Blume–Emery–Griffiths model on the hyperoctagon lattice, with J₁, J₂, K₁, h and D

The infinite hyperoctagon lattice has sites (1,0,−1), (0,0,0), (−1,1,0), (0,−1,1), repeated with periods (2,2,2), (2,−2,2) and (−2,2,2), with metric R² = x² + y² + z². Each site has a spin S = 0 or ±1, and H = Σ J SᵢSⱼ + Σ K Sᵢ²Sⱼ² + Σ D Sᵢ² − Σ h Sᵢ, counting each pair once, with couplings labelled by symmetry class.

class | R² | example | pairs per site
1 | 2 | (0,0,0) to (−1,1,0) | 3/2
2 | 6 | (2,1,−1) to (0,0,0) | 3

Bound the ground-state energy per site, E₀, for (J₁, J₂, K₁, h, D) = (−20, 12, 21, 109, 48), (10, 7, 11, 13, 1) and (8, 1, 3, 3, 4).

With spatial averages M = ⟨S⟩, Q = ⟨S²⟩, C = ⟨SᵢSⱼ⟩ and X = ⟨Sᵢ²Sⱼ²⟩, the energy per site is E = (3/2)J₁C₁ + 3J₂C₂ + (3/2)K₁X₁ − hM + DQ. An inequality that holds in every state of a small cluster can be averaged over all the cluster's symmetry images. That makes it a linear constraint on these moments in any configuration, periodic or not. Below, a, b, c, … are the values on a cluster's sites, in order, and brackets give the classes of their pairs. Each step adds a constraint that the last optimum violates, and minimizes E again. The steps were picked from a wider search, with the final certificate known.

For (−20, 12, 21, 109, 48), E = −109M + 48Q − 30C₁ + 36C₂ + (63/2)X₁. Term by term, E ≥ −175 at the moments (M, Q, C₁, C₂, X₁) = (1, 0, 1, −1, 0).
On the site a (0,0,0), the integer N = a has ⟨N⟩ = M and ⟨N²⟩ = Q, so N(N−1) ≥ 0 gives L₁ = −M + Q ≥ 0. It was −1 at the last optimum; now linear programming gives E ≥ −127 at (1, 1, 1, −1, 0).
On (2,1,−1), (0,0,0) [in class 2], (a+b−1)(a+b−2) ≥ 0 gives L₂ = 1 − 3M + Q + C₂ ≥ 0. It was −2; now E ≥ −66 at (0, 0, 1, −1, 0).
On (0,0,0), (−1,1,0) [in class 1], (a−b)(a−b−1) ≥ 0 gives L₃ = Q − C₁ ≥ 0. It was −1; now E ≥ −55 at (1, 1, 1, 1, 0).
On the sites of L₃, −ab + a²b² ≥ 0 in all 3² states, so L₄ = −C₁ + X₁ ≥ 0. It was −1; now E ≥ −36 at (0, 0, 0, −1, 0).
On the sites of L₂, (a+b)(a+b−1) ≥ 0 gives L₅ = −M + Q + C₂ ≥ 0. It was −1; now E ≥ −61/2 at (1/2, 1/2, 0, 0, 0).
On the equilateral triangle a (1,0,−1), b (−1,1,0), c (0,−1,1) [all pairs in class 2], (a+b+c−1)(a+b+c−2) ≥ 0 gives L₆ = 2 − 9M + 3Q + 6C₂ ≥ 0. It was −1; now E ≥ −86/3 at (2/3, 2/3, 0, 1/3, 0).
On the sites of L₃, −a² − b² + a²b² ≥ −1 in all 3² states, so L₇ = 1 − 2Q + X₁ ≥ 0. It was −1/3; now E ≥ −169/6 at (2/3, 2/3, 1/3, 1/3, 1/3).
On the centred triangle a (1,0,−1), b (0,0,0), c (−1,1,0), d (0,−1,1) [ab, bc, bd in class 1; ac, ad, cd in 2], N = a+b+c+d has ⟨N⟩ = 4M and ⟨N²⟩ = 4Q + 6C₁ + 6C₂, so (N−2)(N−3) ≥ 0 gives L₈ = 3 − 10M + 2Q + 3C₁ + 3C₂ ≥ 0. It was −1/3; now E ≥ −28 at (2/3, 2/3, 4/9, 1/3, 4/9).
The certificate is E + 28 = (37/2)L₁ + (45/2)L₂ + (63/2)L₄ + 2L₆ + (1/2)L₈, in which no term is negative. From above, a search of periodic cells suggests S = 0 where z ≡ 0 mod 3; otherwise S = +1 (12-site cell). Per cell SᵢSⱼ sums to 8 over 18 and 12 over 36 pairs, which matches the optimum, so E₀ = −28.
Relative to the ordering energy (a uniformly random configuration’s energy minus this one’s), 46 + 28 = 74, the gap went 199%, 134%, 51%, 36%, 11%, 3.4%, 0.90%, 0.23%, 0, and dropping one constraint reopens it to 6.7% (L₁), 10% (L₂), 16% (L₄), 2.7% (L₆) or 0.23% (L₈). The simpler choice of S = 0 where x − z ≡ 0 mod 4; otherwise S = +1 (4-site cell) has moments (3/4, 3/4, 1/2, 1/2, 1/2), so the certificate's nonzero term is L₆ = 1/2, and it lies 2·(1/2) = 1 above the lower bound.

For (10, 7, 11, 13, 1), E = −13M + Q + 15C₁ + 21C₂ + (33/2)X₁. With L₁ to L₈, E ≥ −29 at (−1/2, 1/2, −1, −1, 0).
On the sites of L₃, ab + a²b² ≥ 0 in all 3² states, so L₉ = C₁ + X₁ ≥ 0. It was −1; now E ≥ −307/18 at (−1/9, 1, −1, −1, 1).
On the centred triangle a (1,0,−1), b (0,0,0), c (−1,1,0), d (0,−1,1), add these lines, whose means follow the arrows:
  −2b² → −2Q
  ab + bc + bd → 3C₁
  2(ac + ad + cd) → 6C₂
  a²b² + b²c² + b²d² → 3X₁
Over 3⁴ states the least sum is −2, so L₁₀ = 2 − 2Q + 3C₁ + 6C₂ + 3X₁ ≥ 0. It was −6; now E ≥ −20/3 at (5/21, 3/7, 0, −4/21, 0).
On the tetrahedron a (1,0,−1), b (2,1,−1), c (0,0,0), d (−1,1,0), add:
  −2(a + b + c + d) → −8M
  −2(a² + c²) → −4Q
  2ac + ab + cd → 4C₁
  2(ad + bc) → 4C₂
  3(a²b² + c²d²) + 2a²c² → 8X₁
Over 3⁴ states the least sum is −4, so L₁₁ = 1 − 2M − Q + C₁ + C₂ + 2X₁ ≥ 0. It was −2/21; now E ≥ −137/21 at (5/21, 3/7, −2/21, −4/21, 2/21).
On a (1,0,−1), b (2,1,−1), c (0,0,0), d (−1,1,0), e (0,−1,1), add:
  −2(a + b + c + d + e) → −10M
  2(d² + e²) → 4Q
  2(ac + cd + ce) + ab → 7C₁
  4(ad + ae + de) + 2bc → 14C₂
  3a²b² + 2(c²d² + c²e²) → 7X₁
Over 3⁵ states the least sum is −2, so L₁₂ = 2 − 10M + 4Q + 7C₁ + 14C₂ + 7X₁ ≥ 0. It was −4/3; now E ≥ −31/6 at (1/6, 1/2, 0, −1/6, 0).
The certificate is E + 31/6 = (5/6)L₇ + (25/6)L₉ + (2/3)L₁₀ + (2/3)L₁₁ + (7/6)L₁₂. Take S = −1 where 3x + 2z ≡ 0, 3 mod 12; S = +1 for 4, 7, 8, 11; otherwise S = 0 (24-site cell). Per cell SᵢSⱼ sums to 0 over 36 and −12 over 72 pairs, which matches the optimum, so E₀ = −31/6.
Relative to the ordering energy, 8 + 31/6 = 79/6, the gap went 181%, 90%, 11%, 10%, 0, and dropping one constraint reopens it to 29% (L₉), 22% (L₁₀), 0.32% (L₁₁) or 10% (L₁₂). Dropping just L₇ costs nothing. As M = 1/6 + (13/6)L₇ + (13/12)L₉ − (5/12)L₁₀ − (13/6)L₁₁ + (1/3)L₁₂, any configuration within ε of E₀ has 1/6 − (13/4)ε ≤ M ≤ 1/6 + (13/5)ε.

For (8, 1, 3, 3, 4), E = −3M + 4Q + 12C₁ + 3C₂ + (9/2)X₁. With L₁ to L₁₂, E ≥ −15/2 at (0, 0, −1, 0, 1).
On the sites of L₃, (a+b)(a+b−1) ≥ 0 gives L₁₃ = −M + Q + C₁ ≥ 0. It was −1; now E ≥ −11/2 at (−1, 0, −1, −1/3, 1).
On the sites of L₃, (a+b)(a+b+1) ≥ 0 gives L₁₄ = M + Q + C₁ ≥ 0. It was −2; now E ≥ −7/2 at (0, 1, −1, 0, 1).
On the sites of L₈, N = a+2b+c+d has ⟨N⟩ = 5M and ⟨N²⟩ = 7Q + 12C₁ + 6C₂, so N(N−1) ≥ 0 gives L₁₅ = −5M + 7Q + 12C₁ + 6C₂ ≥ 0. It was −5; now E ≥ −1 at (0, 1, −1, 5/6, 1).
On a (1,−1,−2), b (1,0,−1), c (−2,1,−1), d (2,1,−1), e (0,0,0), f (−1,1,0), g (−1,−2,1), k (0,−1,1), l (−1,2,1), m (1,−1,2), add:
  −(a + c + d + g + l + m) − 3(b + e + f + k) → −18M
  9(b² + e² + f² + k²) + a² + c² + d² + g² + l² + m² → 42Q
  9(be + ef + ek) + 5(ab + bd + cf + fl + gk + km) → 57C₁
  2(ad + ae + bf + bk + ce + cl + de + eg + el + em + fk + gm) → 24C₂
  −(a²b² + b²d² + b²e² + c²f² + e²f² + e²k² + f²l² + g²k² + k²m²) → −9X₁
Over 3¹⁰ states the least sum is 0, so L₁₆ = −6M + 14Q + 19C₁ + 8C₂ − 3X₁ ≥ 0. It was −4/3; now E ≥ −2/3 at (1/6, 5/6, −2/3, 1/2, 2/3).
On a (1,0,−1), b (2,1,−1), c (0,0,0), d (−1,1,0), e (3,1,0), f (−1,2,1), g (3,2,1), k (0,3,1), l (2,2,2), m (1,3,2), add:
  −2(a + b + c + d + e + f + g + k + l + m) → −20M
  3(ab + ac + be + cd + df + eg + fk + gl + km + lm) → 30C₁
  ad + ae + bc + bg + cf + dk + el + fm + gm + kl → 10C₂
  a²b² + a²c² + b²e² + c²d² + d²f² + e²g² + f²k² + g²l² + k²m² + l²m² → 10X₁
Over 3¹⁰ states the least sum is −10, so L₁₇ = 1 − 2M + 3C₁ + C₂ + X₁ ≥ 0. It was −1/6; now E ≥ −4/7 at (1/7, 5/7, −4/7, 3/7, 4/7).
The certificate is E + 4/7 = (131/28)L₉ + (1/14)L₁₅ + (1/4)L₁₆ + (4/7)L₁₇. Take S = −1 where 2x + y ≡ 0, 1 mod 4; otherwise S = +1 (8-site cell). Per cell SᵢSⱼ sums to −12 over 12 and 24 over 24 pairs, and the moments are (0, 1, −1, 1, 1), so −4/7 ≤ E₀ ≤ −1/2. The gap, (1/14)·1 = 1/14, comes from L₁₅ = 1. The search did not close it.
Relative to the ordering energy, 14/3 + 1/2 = 31/6, the gap went 135%, 97%, 58%, 9.7%, 3.2%, 1.4%, and dropping one constraint widens it to 39% (L₉), 2.7% (L₁₅), 6.9% (L₁₆) or 3.2% (L₁₇). The simpler choice of S = 0 everywhere has moments (0, 0, 0, 0, 0), so the certificate's nonzero term is L₁₇ = 1, and it lies (4/7)·1 = 4/7 above the lower bound.

The searches whose results were kept took 1 s.